26 particles with the Gaussian core exp(−4r²) in a periodic 3D cell

26 identical classical particles lie in a periodic cell of volume 26, which is a 1 : 1 : √2 box. They and their images interact by v(r) = exp(−4r²). Enclose e₀, the least value of the energy per particle e.

Bounds are rounded outwards (lower ones down, upper ones up). Gaps come from the printed bounds.

The edges are 2.639, 2.639, 3.733, and the wave exp(2πik·x) with indices (n₁ n₂ n₃) has k² = q/13.932, where q = 2n₁² + 2n₂² + n₃². Take Ewald's split v = s + w with s = v and w = 0, as this Gaussian is narrow, and let a hat denote the Fourier transform. Then e = b + ½ Σ s(r) + ½ Σ m ŵ(k). The first sum is over a particle's partners and images, averaged over particles, and the second over k ≠ 0, with m = |Σ exp(2πik·x)|²/676. The constant is b = [ŵ(0) − w(0)]/2 = 0. Both sums are nonnegative, so e₀ ≥ 0.

A Bravais lattice fits if its reciprocal basis has integer indices with determinant ±26. The best found are:
basis | q | first three r (partners) | ½ Σ s | e, at most
(1 −2 −2) (2 2 1) (1 0 4) | 14, 17, 18 | 1.02 (2), 1.055 (2), 1.117 (2) | 0.0433 | 0.0433
(1 −2 2) (2 2 0) (0 2 3) | 14, 16, 17 | 1.035 (4), 1.098 (4), 1.32 (4) | 0.0459 | 0.0459
(1 1 3) (2 0 −3) (2 −2 1) | 13, 17, 17 | 1.005 (2), 1.045 (2), 1.13 (2) | 0.04592 | 0.0460
(2 −1 −2) (1 2 −2) (1 0 4) | 14, 14, 18 | 0.963 (2), 1.055 (2), 1.103 (2) | 0.0498 | 0.0498
The best of 304 numerical descents is lower by 6.1×10⁻⁶ (before rounding). A particle's nearest partners average 2 at 1.02, 2 at 1.06, 2 at 1.09–1.15 and 7.31 at 1.17–1.37, and its verified energy gives e₀ ≤ 0.0433.

Following Delsarte and Yudin, move a function g(x) = Σ g_k cos(2πk·x)/26 from the first sum to the second. Both stay nonnegative if g lies below s summed over images and g_k ≥ −ŵ(k), and the bound rises by [g₀ − g(0)]/2. Linear programs find g, and Taylor bounds on boxes prove the inequality. Gaps are relative to the 0.0433 between b and the upper bound. The relaxed (dual) optimum can give an unused wave an impossible m ≤ −0.002, and the first with k² < 5.5 is named.
q up to | waves | lower bound | gap | violated | seconds
5 | 28 | 0.0100 | 77% | m(1 0 2) = −0.27 | 0.3
10 | 66 | 0.0313 | 28% | m(1 0 3) = −0.10 | 0.3
17 | 144 | 0.0362 | 16% | m(3 0 0) = −0.15 | 0.4
34 | 402 | 0.0373 | 14% | m(2 1 5) = −0.16 | 1.4
51 | 774 | 0.0382 | 12% | m(5 1 0) = −0.0033 | 3.7
68 | 1196 | 0.0382 | 12% | m(2 0 8) = −0.071 | 6.3
So 0.0382 ≤ e₀ ≤ 0.0433.

Some waves of the best certificate, with m averaged over those related by symmetry (uncertified; 0 means zero within the solvers' tolerance):
indices | number | q | k | g_k | m, relaxed | m, trial
(0 0 1) | 2 | 1 | 0.268 | 0.189 | 0 | 0
(1 0 0) | 4 | 2 | 0.379 | 0.147 | 0 | 0
(1 0 1) | 8 | 3 | 0.464 | 0.113 | 0 | 9×10⁻⁷
(2 1 0) | 8 | 10 | 0.847 | 0.00843 | 0 | 0.0018
(1 0 3) | 8 | 11 | 0.889 | 0.00664 | 0 | 2×10⁻¹⁰
(2 1 1) | 16 | 11 | 0.889 | 0.00485 | 0 | 5×10⁻⁶
(2 0 2) | 8 | 12 | 0.928 | 0.0030 | 0 | 1×10⁻⁵
(1 1 3) | 8 | 13 | 0.966 | 0.0014 | 0 | 3×10⁻⁸
(2 1 2) | 16 | 14 | 1.002 | 0 | 0.025 | 0.12
(0 0 4) | 2 | 16 | 1.072 | 0.0010 | 0 | 0
(2 2 0) | 4 | 16 | 1.072 | 0 | 0.26 | 0
(2 0 3) | 8 | 17 | 1.105 | 0 | 0.33 | 3×10⁻⁵
(2 2 1) | 8 | 17 | 1.105 | 0 | 0.15 | 0.25
(1 0 4) | 8 | 18 | 1.137 | 0 | 0.16 | 0.25
(3 0 0) | 4 | 18 | 1.137 | 0.00016 | 0 | 0
(2 1 3) | 16 | 19 | 1.168 | 0 | 0.14 | 0.13
(3 0 1) | 8 | 19 | 1.168 | 0 | 0.099 | 0.25
(1 1 4) | 8 | 20 | 1.198 | 0 | 0.052 | 0.0052
(2 2 2) | 8 | 20 | 1.198 | 0 | 0.034 | 0.25
(3 1 0) | 8 | 20 | 1.198 | 0 | 0.15 | 0.0053
(2 0 5) | 8 | 33 | 1.539 | 0.00064 | 0 | 0.24
Over all waves, and from unrounded values, the trial's ½ Σ (ŵ + g_k) m is 21% of the gap, with 12% from (2 0 5), and its pairs' s − g is the rest.

The infinite fcc crystal has e = 0.0390. That lies within the enclosure, so no frustration is proved.